Onsager's lower bound for Ba⁴³⁺

Ba⁴³⁺ (aluminium-like barium) has 13 electrons and a fixed nucleus, with H = Σᵢ(−½∇ᵢ² − 56/rᵢ) + W (continuum, nonrelativistic, atomic units), where W sums 1/rᵢⱼ over 78 pairs. Bound its lowest energy E by replacing W with a one-electron potential.

Bounds are rounded outwards (lower ones down, upper ones up). Gaps and percentages come from the printed numbers.

The Hartree–Fock determinant [Ne] 3s² 3p ²P° gives E ≤ −6169.0. Its repulsion, 599.7, is a spherical Hartree energy of 701.0 less X = 101.3 for exchange and self-interaction. Dropping W leaves hydrogenic shells with 2, 8 and 3 electrons, so E ≥ −56²(2/2 + 8/8 + 3/18) ≥ −6794.7.

Smear each electron into a unit cloud ∝ exp(−|x − xᵢ|²/s²). By Newton's theorem two clouds repel by at most 1/rᵢⱼ, and the 13 clouds minus any screening charge σ have positive Coulomb energy, a square that we drop. If σ is a sum of Gaussians with charges q and radii a,

W ≥ Σᵢu(rᵢ) − D,  u(r) = Σq erf(r/√(a² + s²))/r − 1/(√(2π)s),  D = ΣΣqq′/√(π(a² + a′²)).

The electrons are now independent, so E is at least the sum of the 13 lowest levels of −½∇² − 56/r + u, less D. One Gaussian, with q = 11.7, a = 0.092 and s = 0.042, makes u = 11.7 erf(r/√0.010228)/r − 1/(0.042√(2π)) and D = 11.7²/(0.092√(2π)) ≤ 593.61. Sturm counts bound the levels from below, per electron: 1s² −1450.79, 2s² −307.79, 2p⁶ −299.73, 3s² −131.92, 3p −128.49, so E ≥ −5707.87 − 593.61 ≥ −6301.5.

Mean radii run from 0.027 to 0.27, so let each electron take, at each r, the allowed s that makes u largest. Each row refits the parameters (the first four rows start from the later ones), and its gap is measured from −6169.0.

Gaussians in σ | total charge | allowed widths | E ≥ | gap | gap/X | seconds
1 | 11.7 | 0.042 | −6301.5 | 132.5 | 1.31 | 0.4
3 | 12.9 | 0.04 | −6294.6 | 125.6 | 1.24 | 0.2
3 | 13 | 0.03, 0.07 | −6272.7 | 103.7 | 1.02 | 0.3
3 | 13 | 0.024, 0.044, 0.099 | −6264.5 | 95.5 | 0.943 | 0.3
1 | 11.3 | all | −6273.8 | 104.8 | 1.03 | 0.2
2 | 12.3 | all | −6259.0 | 90.0 | 0.888 | 0.3
3 | 13 | all | −6257.2 | 88.2 | 0.871 | 0.6

Of the first row's gap, more Gaussians alone remove 5.2%, free widths alone 21%, and both 33%.

With the single width 0.04, (q, a) = (1.4, 0.043), (7.2, 0.085), (4.3, 0.21) gives D ≤ 601.92 and, per electron, the lower bounds 1s² −1447.06, 2s² −307.81, 2p⁶ −299.53, 3s² −129.69, 3p −126.30, so E ≥ −5692.60 − 601.92 ≥ −6294.6.

The last row's (q, a) = (1.8, 0.027), (6.7, 0.082), (4.5, 0.22) gives D ≤ 646.76 (the unrounded sum of self-energies near 47.9, 218, 36.7 and cross terms near 158, 41.2, 145). At a few radii, with one term for each Gaussian and the smeared electron's self-energy last, adding the terms as rounded:

r | best s | u(r) | screened charge 56 − ru
0.02 | 0.020 | 54 + 88 + 23 − 20 = 145 | 53.1
0.05 | 0.030 | 33.1 + 78.0 + 22.5 − 13.3 = 120.3 | 50.0
0.1 | 0.048 | 17.8 + 57.8 + 21.2 − 8.3 = 88.5 | 47.2
0.2 | 0.092 | 9.0 + 32.8 + 17.2 − 4.3 = 54.7 | 45.1
0.5 | 0.25 | 3.58 + 13.30 + 8.70 − 1.60 = 23.98 | 44.0

Its lowest levels, beside those of the bare nucleus:

subshell | electrons | −56²/2n² | level ≥ | running sum
1s | 2 | −1568 | −1429.18 | −2858.36
2s | 2 | −392 | −304.58 | −3467.52
2p | 6 | −392 | −295.78 | −5242.20
3s | 2 | −174 | −123.83 | −5489.86
3p | 1 | −174 | −120.57 | −5610.43

So E ≥ −5610.43 − 646.76 ≥ −6257.2, and the gap of 88.2 is 1.4% of the upper bound's size and 15% of the repulsion. Deleting each Gaussian in turn, without refitting, costs 40, 214 and 35.

Evaluating each step in the determinant splits the gap (uncertified):

source | first row | last row
smearing | 67.0 | 40.8
square: clouds about their spherical mean | 57.5 | 46.7
square: that mean minus σ | 6.8 | 0.1
the rest: orbital relaxation, mesh and rounding | 1.2 | 0.6

The hole energy, u minus the potential of σ, stands in for exchange. Per electron:

orbital | ⟨r⟩ | s there | exchange | hole energy | ratio
1s | 0.027 | 0.022 | −19.2 | −29.0 | 1.5
2s | 0.11 | 0.051 | −7.07 | −12.4 | 1.8
2p | 0.097 | 0.046 | −6.90 | −14.1 | 2.0
3s | 0.27 | 0.13 | −2.35 | −5.45 | 2.3
3p | 0.26 | 0.12 | −2.59 | −5.86 | 2.3

Summed over the determinant's electrons, hole energies overshoot exchange by 20, 54 and 9.5 in shells n = 1, 2 and 3. The gap is 74% of the 3p orbital's binding energy, 119.